Beyond T2 with three-electron density matrices: BaS at 3 Å, (6e, 7o)

The bond is stretched from 2.53 to 3 Å. H is the Coulomb Hamiltonian of 6 electrons in the 7 natural orbitals of a ¹A₁ CASSCF/def2-SVP (core potential on Ba) solution, with 10 inner orbitals (6 a₁, 2 b₁, 2 b₂) kept full. This finite model is defined by its integrals in double precision, and its lower bounds say nothing about the continuum.

Orbitals (C2v labels; main atomic weights; outer means beyond the valence shells):
1 (b₁), 2 (b₂): S 3pπ
3 (a₁): σ; S 3p 76%, Ba 6s 11%
4 (a₁): partly outer σ
5 (b₁), 6 (b₂): outer Ba dπ
7 (a₁): outer S dδ

The determinant Φ with occupations |2220000⟩ lies at −422.4820 hartree. E is H's lowest singlet eigenvalue, in millihartree (mEh) from there, and −E will be called the correlation energy. How much of the gap that the two-electron conditions leave do the four three-electron conditions close, and which of them matter?

Energy bounds are rounded outwards (lower ones down, upper ones up). The gaps and percentages that follow come from the printed numbers, except the last sentence's shares, which are rounded to add up to 100%.

⟨H⟩ is linear in the one- and two-electron density matrices (the moments), so its minimum under conditions that every state obeys is a lower bound, here certified in interval arithmetic. The minimizing moments are called the optimum. With annihilators a, occupations n = a†a and their total N, ⟨B†B⟩ ≥ 0 for any linear combination B of monomials aa (D), a†a† (Q) or a†a (G). For aaa (T1) or a†aa (T2), the three-electron terms cancel in ⟨B†B + BB†⟩ ≥ 0. The moments are spin-invariant, and obey the sum rules ⟨X(N − 6)⟩ = ⟨XS_z⟩ = 0 for X = 1 or a†a.

Full CI (142 ¹A₁ functions) gives a state Ψ with the leading weights |2220000⟩ 0.924, |1211100⟩ 0.014, |2111010⟩ 0.014, |2202000⟩ 0.013, |1120110⟩ 0.010, |0220200⟩ 0.0069. Ψ proves E ≤ −70.9727 and is numerically exact, so a lower bound's gap to that is its own slack. With two-electron moments alone:
conditions | E ≥ | gap | gap over −E | seconds
DQG | −78.91 | 7.9373 | 11% | 0.09
DQG+T1 | −74.79 | 3.8173 | 5.4% | 0.2
DQG+T1+T2 | −71.420 | 0.4473 | 0.63% | 0.8

T1 and T2 each ask only that a sum of two squares be positive. With three-electron moments as further unknowns, each square can be held positive alone: ⟨B†B⟩ ≥ 0 for B of type aaa (D3) and a†a†a† (Q3), which add up to T1, and a†aa (E3) and a†a†a (F3), which add up to T2. The sum rules, now also with X = a†a†aa, tie the 20 electron triples to the 15 pairs. The unknowns grow from 209 to 2,027, and the new conditions are matrices of these sizes, by spatial symmetry.
operators | a₁ | a₂ | b₁ | b₂
D3, Q3, spin 1/2 | 32 | 24 | 28 | 28
D3, Q3, spin 3/2 | 7 | 12 | 8 | 8
E3, F3, spin 1/2 | 99 | 72 | 86 | 86
E3, F3, spin 3/2 | 39 | 36 | 36 | 36

Each line below adds some of them to DQG+T1+T2. An eigenvalue is the least value of a condition's mean square over B with coefficients of norm 1, and the last column has those below −10⁻⁵ of the conditions left out, at the optimum found. That optimum is uncertified. Its three-electron moments do not enter ⟨H⟩ and need not be unique, so one violated inequality can sometimes be mended at no cost, even where the whole condition cannot.
added | E ≥ | gap over −E | share of the DQG+T1+T2 gap closed | seconds | eigenvalues
D3 and Q3 | −71.420 | 0.63% | 0% | 6.7 | E3 −0.0080, F3 −0.0086
E3 | −71.0169 | 0.062% | 90% | 8.0 | Q3 −0.00021, F3 −0.00052
F3 | −71.0905 | 0.17% | 74% | 8.6 | D3 −0.00074, E3 −0.00090
E3 and F3 | −71.0001 | 0.039% | 94% | 11 | –
all four | −70.9988 | 0.037% | 94% | 11 | –

With D3 and Q3, the optimum violates F3, for example on orbitals 1, 2 [S 3pπ] and 7 [outer S dδ]. Take B₁ = n₁↓a†₇↑, B₂ = a†₁↑a†₁↓a₇↓ and B₃ = a†₂↑a†₂↓a₇↓.
rounded mean of | Ψ | optimum
B₁†B₁ = n₁↓(1−n₇↑) = n₁↓ − n₁↓n₇↑ | 0.9749 | 0.9743
B₂†B₂ = (1−n₁↑)(1−n₁↓)n₇↓ | 0.0010 | 0.0008
B₃†B₃ = (1−n₂↑)(1−n₂↓)n₇↓ | 0.0010 | 0.0008
B₁†B₂ = −a†₁↓a₇↑a₁↓a†₁↑a†₁↓a₇↓ = −a†₁↑a†₁↓a₇↓a₇↑ | 0.0301 | 0.0303
B₁†B₃ = −n₁↓a†₂↑a†₂↓a₇↓a₇↑ | 0.0295 | 0.0297
B₂†B₃ = n₇↓a†₂↑a†₂↓a₁↓a₁↑ | 0.0009 | 0.0002
For B = B₁ − 12B₂ − 12B₃, the last column gives ⟨B†B⟩ = 0.9743 + 144×0.0008 + 144×0.0008 − 24×0.0303 − 24×0.0297 + 288×0.0002 = −0.1777, against 0.0917 in Ψ. T2 lets this pass, because the optimum's ⟨BB†⟩ is about 278, which makes up for it. Imposing this 3×3 block alone gains next to nothing.

With F3, the optimum violates E3, for example on orbitals 4 [partly outer σ], 5 [outer Ba dπ] and 7 [outer S dδ]. Take B₁ = a†₇↓a₇↑a₅↑ and B₂ = a†₅↓a₇↑a₄↑.
rounded mean of | Ψ | optimum
B₁†B₁ = n₅↑n₇↑(1−n₇↓) = n₅↑n₇↑ − n₅↑n₇↑n₇↓ | 0.00013 | 0.00010
B₂†B₂ = n₄↑(1−n₅↓)n₇↑ | 0.00007 | 0.00003
B₁†B₂ = −n₇↑a†₅↑a†₅↓a₇↓a₄↑ | −0.00001 | 0.00019
In the last column the cross term's size exceeds the Cauchy–Schwarz limit √(0.00010×0.00003) = 0.00005. For B = B₁ − B₂, ⟨B†B⟩ = 0.00010 + 0.00003 − 2×0.00019 = −0.00025, against 0.00022 in Ψ. T2 lets this pass, because the optimum's ⟨BB†⟩ is about 0.017, which makes up for it. Imposing this 2×2 block alone gains next to nothing.

The optima can be compared with Ψ. In this selection, n with no arrow counts both spins, and S is an orbital's spin.
rounded mean of | Ψ | all four | DQG+T1+T2 | DQG
n₁, n₂ | 1.953 | 1.953 | 1.952 | 1.947
n₃ | 1.935 | 1.935 | 1.934 | 1.926
n₄ | 0.061 | 0.061 | 0.062 | 0.068
n₅, n₆ | 0.046 | 0.046 | 0.047 | 0.050
n₇ | 0.006 | 0.006 | 0.006 | 0.011
a†₄↑a†₄↓a₃↓a₃↑ | −0.114 | −0.114 | −0.115 | −0.123
a†₅↑a†₅↓a₁↓a₁↑ | −0.085 | −0.086 | −0.087 | −0.089
a†₇↑a†₇↓a₁↓a₁↑ | −0.030 | −0.030 | −0.030 | −0.050
S₃·S₄ | −0.021 | −0.021 | −0.021 | −0.020
S₁·S₅ | −0.018 | −0.018 | −0.018 | −0.019

So −70.9988 ≤ E ≤ −70.9727. The three-electron conditions divide the gap by about 0.4473/0.0261 = 17, for 14 times the run time. What is left is the sum of the certificate's squares in Ψ. In the one found, before rounding, E3 holds 77%, F3 holds 13% and D3 holds 10%.